The occupation of 11a″ in cycloheptatriene from energy bounds alone

Cycloheptatriene, C₇H₈, has the SMILES C1=CC=CCC=C1, whose order numbers its heavy atoms. The conformer taken has these (x, y, z) in Å and their images under x → −x: C1 (−0.68, 0.38, −1.45), C3 (1.53, −0.21, −0.44), C4 (1.22, −0.34, 0.87), C5 (0, 0.31, 1.47), H on C1 (−1.18, 0.75, −2.34), H on C3 (2.49, −0.61, −0.79), H on C4 (1.88, −0.92, 1.52), H on C5 (0, 0.21, 2.56), H on C5 (0, 1.38, 1.23). Ĥ is the Coulomb Hamiltonian of 2 electrons (48 more are frozen) in 19 orbitals: 15a′² of Hartree–Fock (RHF) in cc-pVDZ, and the 18 virtual combinations closest to the STO-3G space. Its rounded integrals define a finite-basis problem, not the continuum one. Energies are in mEh, with totals counted from E(RHF) = −269.703 Eh. The lowest Fock levels are 15a′ −300, 11a″ 196, 16a′ 287, 12a″ 399 and 17a′ 514 (59% on H). Percentages are uncertified weights of orbitals on atoms (all H together) and, below, of vectors in excitations i → a of the RHF determinant (only the largest are listed).

ψ is the lowest of 100 ¹A′ states (in Cs), and A is the occupation of 11a″, the number of electrons in that orbital. Operators are projected on these states. Enclose ⟨A⟩ in ψ from the concavity of the lowest energy of Ĥ + λA, using a sharp floor under the second level and these trial states, found anew at each λ in fixed orbitals: Ritz vectors in the Hartree–Fock determinant's Krylov spaces. Bounds are rounded outwards. Widths are taken from the printed bounds; other table entries, intermediate steps and diagnostics use unrounded values.

As exceptions, the worked example's bounds on ⟨A⟩, its δ, each λ* and ratios quoted in the text come from the printed numbers. The Ritz bound U is rounded up, and Temple's L down.

The RHF value is 0. A's spectrum lies between A₋ = 0 and A₊ = 2. With ψ as a trial state, the lowest ¹A′ level of Ĥ + λA obeys E₀(λ) ≤ E₀(0) + λ⟨A⟩. So ⟨A⟩ is enclosed by a Ritz bound U ≥ E₀(0) and Temple's L = E − σ²/(β − E) ≤ E₀(±λ), where E and σ are a trial state's mean energy and spread. β is the second level (at λ = 0, 85% 15a′ → 16a′) rounded down, and is proved by an untimed Cholesky factorization after lifting the lowest state. λ is in mEh.

Krylov 4 (4 functions) has U = −10.010. At λ = 50, L = −9.3865 − 5.2257²/(387 + 9.3865) ≈ −9.456, so ⟨A⟩ ≥ (−9.456 + 10.010)/50 ≈ 0.011. At λ = −50, L = −10.8808 − 11.166²/(355 + 10.8808) ≈ −11.222, so ⟨A⟩ ≤ (−10.010 + 11.222)/50 ≈ 0.025.
λ | E | σ | β | L | ⟨A⟩
−200 | −18.701 | 45.5 | 116 | −34.056 | ≤ 0.121
−100 | −12.187 | 16.8 | 290 | −13.122 | ≤ 0.032
−50 | −10.881 | 11.2 | 355 | −11.222 | ≤ 0.025
−20 | −10.321 | 8.83 | 373 | −10.525 | ≤ 0.026
−10 | −10.161 | 8.17 | 377 | −10.334 | ≤ 0.033
0 | −10.010 | 7.57 | 379 | −10.158 | –
10 | −9.870 | 7.02 | 382 | −9.996 | ≥ 0.001
20 | −9.738 | 6.51 | 384 | −9.846 | ≥ 0.008
50 | −9.387 | 5.23 | 387 | −9.456 | ≥ 0.011
100 | −8.916 | 3.82 | 391 | −8.953 | ≥ 0.010
200 | −8.250 | 3.17 | 395 | −8.275 | ≥ 0.008

Summed over excited states, the uncertified curvature −E₀″(0) is χ = 2×0.0553²/390 (85% 15a′ → 16a′) + 2×0.151²/524 (80% 15a′² → 11a″²) + … ≈ 0.000111. If the uncertainty δ = U − L(0) = 0.148 and χ stayed constant, ±λ would give a width of 2δ/λ + χλ, which is least, 0.011, at λ* = √(0.296/0.000111) ≈ 52. Of the actual 0.014, rounding aside, about 44% comes from curvature, 40% from the errors of L and the rest from the error of U. Upper bounds E cannot replace L: doing so at λ = ±10 would claim [0.01406, 0.01502], and miss the true 0.01541.

For each trial space, trying round λ in a range set by λ*, the excitation gap and A's spread, and with the width in units of 0.0154, the distance from RHF's 0 to the uncertified true 0.0154:
trial | dimension | ms each | δ | λ* | best λ tried | lower | upper | width
RHF | 1 | <0.1 | 25 | 670 | 1000, −100 | A₋ | 0.33 | 21
Krylov 2 | 2 | 0.4 | 3.9 | 270 | 500, −100 | 0.000 | 0.079 | 5.1
Krylov 4 | 4 | 0.7 | 0.15 | 52 | ±50 | 0.011 | 0.025 | 0.91
Krylov 6 | 6 | 1 | 0.0039 | 8.4 | ±10 | 0.0145 | 0.0165 | 0.13
Krylov 8 | 8 | 1 | 0.00013 | 1.5 | ±2 | 0.01523 | 0.01559 | 0.023

From Krylov 4 to Krylov 8, δ shrinks 1200-fold and the width 39-fold. The largest changes of occupation from RHF are 15a′ −0.025, 11a″ +0.015, 16a′ +0.006 and 12a″ +0.003 (uncertified).